An electron in an orthorhombic nanocrystal with 8 facets

In nm, the crystal is cut out by x + z ≤ 3 and y + z ≤ 2, with their images under all sign changes. Bound the lowest eigenvalue λ of the continuum −∇² with hard walls, and the confinement energy 38.1λ/m meV for an effective mass of m = 0.13 electron masses.

Bounds are rounded outwards (lower ones down, upper ones up). Gaps, percentages and energies in meV come from the printed bounds.

facet | copies | corners | area | distance from (0, 0, 0) | copies×area/distance
x + z = 3 | 4 | (3, −2, 0), (3, 2, 0), (1, 0, 2) | 4√2 | 3√2/2 | 32/3
y + z = 2 | 4 | (−3, 2, 0), (−1, 0, 2), (1, 0, 2), (3, 2, 0) | 8√2 | √2 | 32

The volume is 16 + 64/3 = 112/3, and a ball of that volume has a lower level (Faber–Krahn), so λ ≥ 2.295. A trial state that is constant on scaled copies of the surface gives λ ≤ π²Σ(area/distance)/(3×volume) ≈ π²×42.667/(3×37.333), at most 3.760.

The section at height z or −z has the area S = 24 − 20z + 4z² for 0 ≤ z ≤ 2. By Faber–Krahn in the plane it costs at least V = (2.4048255…)²π/S, so the lowest level of −f″ + Vf is a lower bound. With each slab's least V, integrate −f″ + Vf = 2.04f downwards from f(2) = 0:

down to z | largest S | V ≥ | −f′/f
1.9 | 0.4400 | 41.2 | 11.3
1.8 | 0.9600 | 18.9 | 6.22
1.7 | 1.560 | 11.6 | 4.46
1.6 | 2.240 | 8.11 | 3.52
1.5 | 3.000 | 6.05 | 2.90
1.4 | 3.840 | 4.73 | 2.46
1.3 | 4.760 | 3.81 | 2.12
1.2 | 5.760 | 3.15 | 1.84
1.1 | 6.840 | 2.65 | 1.61
1 | 8.000 | 2.27 | 1.40
0.9 | 9.240 | 1.96 | 1.22
0.8 | 10.56 | 1.72 | 1.06
0.7 | 11.96 | 1.51 | 0.912
0.6 | 13.44 | 1.35 | 0.772
0.5 | 15.00 | 1.21 | 0.640
0.4 | 16.64 | 1.09 | 0.511
0.3 | 18.36 | 0.989 | 0.386
0.2 | 20.16 | 0.901 | 0.262
0.1 | 22.04 | 0.824 | 0.136
0 | 24.00 | 0.757 | 0.0070

With no node and f still growing at the middle, λ ≥ 2.04. Among states even under x → −x, y → −y and z → −z, Liu's Crouzeix–Raviart bound (10286 faces) puts the first two levels above 2.77 and 5.61. Given the second, Lehmann–Goerisch turns each Ritz upper bound into a lower one, here with polynomials on 43 tetrahedra:

degree | functions | lower | upper | gap/upper | time
2 | 75 | 2.902 | 2.953 | 1.7% | 10 ms
3 | 232 | 2.9267 | 2.9282 | 0.051% | 20 ms
4 | 526 | 2.92743 | 2.92754 | 0.0038% | 40 ms
6 | 1697 | 2.9274866 | 2.9274956 | 0.00031% | 0.2 s

With 2.9274866 ≤ λ ≤ 2.9274956, the energy is 857.978 to 857.982 meV, of which Faber–Krahn proves 78% and the slices 70%. The lowest level that is odd under x → −x lies in [4.25357, 4.25391], by the same method, so it is 388.64 to 388.75 meV higher. The lowest level that is odd under y → −y lies in [6.5715, 6.5733], by the same method, so it is 1067.9 to 1068.6 meV higher. The lowest level that is odd under z → −z lies in [6.7939, 6.7959], by the same method, so it is 1133.1 to 1133.8 meV higher.